H₅⁴⁺ as an irregular planar cluster: a lower bound from the local energy, built term by term

An electron moves around these fixed nuclei, with positions (x, y, z) in bohr:
  1: charge 1 at (0.4, 1, 0)
  2: charge 1 at (−1.7, −1.1, 0)
  3: charge 1 at (2.4, 0.8, 0)
  4: charge 1 at (−2.4, 0.9, 0)
  5: charge 1 at (1.3, −1.6, 0)
E is the ground-state energy. In atomic units, without the constant repulsion between the nuclei, H = −∇²/2 + V, where V is the sum over the nuclei of −(charge)/(distance from the nucleus). Write Δ for ∇².
A variational calculation with many Gaussians gives E ≈ −2.1553 (computed). The task is to prove a lower bound without a basis set.

Terms that are alike share a coefficient, and are written as sums:
  Σ is over all the nuclei
  Σ_A is over nucleus 1
  Σ_B is over nucleus 2
  Σ_C is over nucleus 3
  Σ_D is over nucleus 4
  Σ_F is over nucleus 5
  Σ_K is over the pair (1, 3), 2.0 apart
  Σ_L is over the pair (2, 4), 2.1 apart
  Σ_M is over the pair (3, 5), 2.6 apart
  Σ_N is over the pair (1, 5), 2.8 apart
  Σ_O is over the pair (1, 4), 2.8 apart
  Σ_P is over the pair (1, 2), 3.0 apart
  Σ_U is over the triple (1, 2, 4)
Inside a sum, a, b and d are the electron's distances from the first, second and third nucleus. So |∇a| = 1 and Δa = 2/a, and c = ∇a·∇b is the cosine of the angle between the directions to the two nuclei. Also r² = x² + y² + z².

The local energy of φ = exp(−S) is
  W = Hφ/φ = V + ΔS/2 − |∇S|²/2.
For any state ψ, integration by parts gives ⟨ψ|H − W|ψ⟩ = ∫|∇ψ − ψ∇φ/φ|²/2 ≥ 0, so E ≥ inf W (Barta's inequality). Here S must be finite inside the region. It may have cusps, but no kink across a surface, which would add a delta function to W. W is concave in the coefficients of S, so optimizing them is a convex problem with one constraint for each configuration, and only a few constraints are active. Adding a multiple of f to S changes W at the rate Δf/2 − ∇S·∇f. It can raise the best bound by at most its coefficient times the sum of these rates, weighted by the active constraints' Lagrange multipliers. Limits are for ε → 0⁺. Where W diverges, the constraint is that its leading coefficient is not negative, and the rates are those of that coefficient. The rates use the printed coefficients. Multipliers and optimized values are only computed. The multipliers add up to 1, apart from those where W diverges, and negligible ones are left out. “Proved” means that W ≥ the bound was verified for all configurations by interval arithmetic on boxes, with 1/r as a coordinate far away, and with each pole bounded through its coefficient. Proved bounds are rounded down, and the gaps and their percentages come from the bounds and E as printed.

Start with S = α Σ_A(a) + β Σ_B(a) + γ Σ_C(a) + δ Σ_D(a) + η Σ_F(a), a product of orbitals on all the nuclei. W's poles at the nuclei must not be negative, so α ≥ 1, β ≥ 1, γ ≥ 1, δ ≥ 1 and η ≥ 1. But far away all the ∇a are parallel, so |∇S|² tends to at least 25, and the best bound is only −25/2. S needs each cusp only near its own nucleus.

Each new term comes from a scan of simple ones, with additive constants sized from the variational calculation. Every candidate in turn is added, with all the coefficients roughly optimized, and one is picked by how close its bound comes to the computed E, with a penalty for a long formula. The other candidates shown are sampled afterwards, favouring those that gain, but leaving out any that beat it or nearly tie. Pairs of the candidates shown are tried too, though some may be skipped. A pair is kept only if it looks clearly better than those tried that include the term picked and have no tiny coefficient. The search also tries dropping a term that it added earlier. These tries are reported only when they are adopted.

Round 1. About 370 candidates are tried for a term ζf, including these:
  f = Σ_O(ln(5 + (a − b)²)), Δf = Σ_O(4(a − b)/(a(5 + (a − b)²)) − 4(a − b)/(b(5 + (a − b)²)) + 4(1 − c)/(5 + (a − b)²) + 8(a − b)²(c − 1)/(5 + (a − b)²)²).
  f = ln(2 Σ_A(exp(−0.8a)) + Σ_B(exp(−0.8a)) + Σ_C(exp(−0.8a)) + Σ_D(exp(−0.8a)) + Σ_F(exp(−0.8a))).
  f = ln(Σ(exp(−2a))), for which, with m for the sum, ∇m = Σ((−2 exp(−2a))∇a), Δm = Σ((4 − 4/a) exp(−2a)) and Δf = Δm/m − |∇m|²/m².
  f = √(5 + r²), Δf = 3/√(5 + r²) − r²/((5 + r²)√(5 + r²)).
  f = Σ_O(ln(2 + (a − b)²)), Δf = Σ_O(4(a − b)/(a(2 + (a − b)²)) − 4(a − b)/(b(2 + (a − b)²)) + 4(1 − c)/(2 + (a − b)²) + 8(a − b)²(c − 1)/(2 + (a − b)²)²).
  f = Σ_K((a − b)⁴), Δf = Σ_K(8(a − b)³/a − 8(a − b)³/b + 24(1 − c)(a − b)²).
  f = Σ_L(ln(5 + ab)), Δf = Σ_L(2a/(b(5 + ab)) + 2b/(a(5 + ab)) + 2c/(5 + ab) − a²/(5 + ab)² − b²/(5 + ab)² − 2abc/(5 + ab)²).
With all the coefficients optimized again:
  f | best ζ | bound
  Σ_O(ln(5 + (a − b)²)) | −1.7 | −6.40
  ln(2 Σ_A(exp(−0.8a)) + Σ_B(exp(−0.8a)) + Σ_C(exp(−0.8a)) + Σ_D(exp(−0.8a)) + Σ_F(exp(−0.8a))) | −1.8 | −2.22
  ln(Σ(exp(−2a))) | −0.44 | −2.51
  √(5 + r²) | −4.1 | −2.62
  Σ_O(ln(2 + (a − b)²)) | −1.1 | −7.06
  Σ_K((a − b)⁴) | −0.022 | −7.43
  Σ_L(ln(5 + ab)) | 3.0 | −8.04
Keep ln(2 Σ_A(exp(−0.8a)) + Σ_B(exp(−0.8a)) + Σ_C(exp(−0.8a)) + Σ_D(exp(−0.8a)) + Σ_F(exp(−0.8a))), so that S = α Σ_A(a) + β Σ_B(a) + γ Σ_C(a) + δ Σ_D(a) + η Σ_F(a) + ζ ln(2 Σ_A(exp(−0.8a)) + Σ_B(exp(−0.8a)) + Σ_C(exp(−0.8a)) + Σ_D(exp(−0.8a)) + Σ_F(exp(−0.8a))).
With ζ = −1.77, η = 0.05, δ = 0.06, γ = 0.15, β = 0.09 and α = −0.09, E ≥ −2.22 is proved, which leaves a gap of 0.065 to the computed E.
At the optimum, the active constraints are:
  (1) (0.5, −0.2, 0.6), 1.3 from nucleus 1: multiplier 0.6
  (2) (0.28, 1.58, 0), 0.59 from nucleus 1: multiplier 0.24
  (3) (2.65, 1.18, 0), 0.45 from nucleus 3: multiplier 0.11
  (4) (−2.17, −1.25, 0), 0.49 from nucleus 2: multiplier 0.05

Round 2. About 350 candidates are tried for a term κf, including these:
  f = ln(0.7 Σ_A(exp(−2a)) + Σ_B(exp(−2a)) + Σ_C(exp(−2a)) + Σ_D(exp(−2a)) + Σ_F(exp(−2a))).
  f = Σ_F(ln(5 + a²)), Δf = Σ_F(6/(5 + a²) − 4a²/(5 + a²)²).
  f = ln(Σ(1/(0.5 + a))), for which, with m for the sum, ∇m = Σ((−1/(0.5 + a)²)∇a), Δm = Σ(2/(0.5 + a)³ − 2/(a(0.5 + a)²)) and Δf = Δm/m − |∇m|²/m².
  f = Σ_L(1/(5 + ab)), Δf = Σ_L(−2a/(b(5 + ab)²) − 2b/(a(5 + ab)²) − 2c/(5 + ab)² + 2a²/(5 + ab)³ + 2b²/(5 + ab)³ + 4abc/(5 + ab)³).
  f = Σ_U(abd/(a + b + d)³).
  f = ln(Σ(1/(3 + a))), for which, with m for the sum, ∇m = Σ((−1/(3 + a)²)∇a), Δm = Σ(2/(3 + a)³ − 2/(a(3 + a)²)) and Δf = Δm/m − |∇m|²/m².
  f = Σ_A(a²/(3 + a)), Δf = Σ_A(6/(3 + a) − 6a/(3 + a)² + 2a²/(3 + a)³).
With all the coefficients optimized again:
  f | rates at (1), (2), (3), (4) | weighted sum | best κ | bound
  ln(0.7 Σ_A(exp(−2a)) + Σ_B(exp(−2a)) + Σ_C(exp(−2a)) + Σ_D(exp(−2a)) + Σ_F(exp(−2a))) | 0.96, −0.45, −1.3, −1.0 | 0.28 | 0.024 | −2.213
  Σ_F(ln(5 + a²)) | 0.34, −0.45, −0.50, −0.39 | 0.022 | 0.072 | −2.217
  ln(Σ(1/(0.5 + a))) | 0.044, 0.22, 0.15, 0.16 | 0.10 | 0.046 | −2.213
  Σ_L(1/(5 + ab)) | −0.0015, 0.011, 0.015, −0.016 | 0.0026 | 0.49 | −2.217
  Σ_U(abd/(a + b + d)³) | −0.0060, −0.0032, −0.0029, 0.0020 | −0.0046 | −1.4 | −2.213
  ln(Σ(1/(3 + a))) | −0.022, 0.048, 0.067, 0.054 | 0.0084 | 2.0 | −2.203
  Σ_A(a²/(3 + a)) | 0.17, 0.30, −0.45, −0.85 | 0.082 | 0.19 | −2.207
Keep ln(Σ(1/(3 + a))), so that S = α Σ_A(a) + β Σ_B(a) + γ Σ_C(a) + δ Σ_D(a) + η Σ_F(a) + ζ ln(2 Σ_A(exp(−0.8a)) + Σ_B(exp(−0.8a)) + Σ_C(exp(−0.8a)) + Σ_D(exp(−0.8a)) + Σ_F(exp(−0.8a))) + κ ln(Σ(1/(3 + a))).
With κ = 1.9, ζ = −2.03, η = 0.106, δ = 0.1, γ = 0.21, β = 0.137 and α = −0.09, E ≥ −2.205 is proved, which leaves a gap of 0.050.

Round 3. About 340 candidates are tried for a term νf, including these:
  f = Σ_K((a − b)²), Δf = Σ_K(12 − 4a/b − 4b/a − 4c).
  f = Σ_O(b/(3 + a)), Δf = Σ_O(2/(b(3 + a)) − 2b/(a(3 + a)²) − 2c/(3 + a)² + 2b/(3 + a)³).
  f = x²y²/(5 + r²)², Δf = 2x²/(5 + r²)² + 2y²/(5 + r²)² − 44x²y²/(5 + r²)³ + 24r²x²y²/(5 + r²)⁴.
  f = Σ_M((a − b)⁴), Δf = Σ_M(8(a − b)³/a − 8(a − b)³/b + 24(1 − c)(a − b)²).
  f = Σ_P((a − b)²/(a + b)²), Δf = Σ_P(4(a − b)/(a(a + b)²) − 4(a − b)/(b(a + b)²) + 4(1 − c)/(a + b)² − 4(a − b)²/(a(a + b)³) − 4(a − b)²/(b(a + b)³) + 12(1 + c)(a − b)²/(a + b)⁴).
  f = Σ_M((a − b)³), Δf = Σ_M(−6a²/b + 30a + 6b²/a − 30b − 12ac + 12bc).
  f = Σ_N((a − b)²/(a + b)²), Δf = Σ_N(4(a − b)/(a(a + b)²) − 4(a − b)/(b(a + b)²) + 4(1 − c)/(a + b)² − 4(a − b)²/(a(a + b)³) − 4(a − b)²/(b(a + b)³) + 12(1 + c)(a − b)²/(a + b)⁴).
With all the coefficients optimized again:
  f | best ν | bound
  Σ_K((a − b)²) | −0.0027 | −2.201
  Σ_O(b/(3 + a)) | 0.075 | −2.202
  x²y²/(5 + r²)² | −0.14 | −2.201
  Σ_M((a − b)⁴) | −0.00048 | −2.196
  Σ_P((a − b)²/(a + b)²) | 0.016 | −2.202
  Σ_M((a − b)³) | 0.0013 | −2.195
  Σ_N((a − b)²/(a + b)²) | no gain (meaning under about 1% of what is left to gain)
Keep Σ_M((a − b)³), so that S = α Σ_A(a) + β Σ_B(a) + γ Σ_C(a) + δ Σ_D(a) + η Σ_F(a) + ζ ln(2 Σ_A(exp(−0.8a)) + Σ_B(exp(−0.8a)) + Σ_C(exp(−0.8a)) + Σ_D(exp(−0.8a)) + Σ_F(exp(−0.8a))) + κ ln(Σ(1/(3 + a))) + ν Σ_M((a − b)³).
With ν = 0.0013, κ = 1.9, ζ = −2.04, η = 0.124, δ = 0.13, γ = 0.186, β = 0.117 and α = −0.098, E ≥ −2.196 is proved, which leaves a gap of 0.041.

So far, S = −0.098 Σ_A(a) + 0.117 Σ_B(a) + 0.186 Σ_C(a) + 0.13 Σ_D(a) + 0.124 Σ_F(a) − 2.04 ln(2 Σ_A(exp(−0.8a)) + Σ_B(exp(−0.8a)) + Σ_C(exp(−0.8a)) + Σ_D(exp(−0.8a)) + Σ_F(exp(−0.8a))) + 1.9 ln(Σ(1/(3 + a))) + 0.0013 Σ_M((a − b)³)
gives E ≥ −2.196. The gap is 1.9% of the binding energy, −E.

The search went further. Those steps are left out, as each gained little or was not proved, but they did lead to a better bound. The best one proved is E ≥ −2.188, which leaves a gap of 0.033, and comes from
  S = −0.09 Σ_A(a) + 0.1336 Σ_B(a) + 0.184 Σ_C(a) + 0.11 Σ_D(a) + 0.1 Σ_F(a) − 2.13 ln(2 Σ_A(exp(−0.8a)) + Σ_B(exp(−0.8a)) + Σ_C(exp(−0.8a)) + Σ_D(exp(−0.8a)) + Σ_F(exp(−0.8a))) + 2.06 ln(Σ(1/(3 + a))) + 0.0015 Σ_M((a − b)³) + 0.025 ln(Σ_A(exp(−2a)) + 0.5 Σ_B(exp(−2a)) + Σ_C(exp(−2a)) + Σ_D(exp(−2a)) + Σ_F(exp(−2a))) + 0.02 Σ_F(ln(0.3 + a)).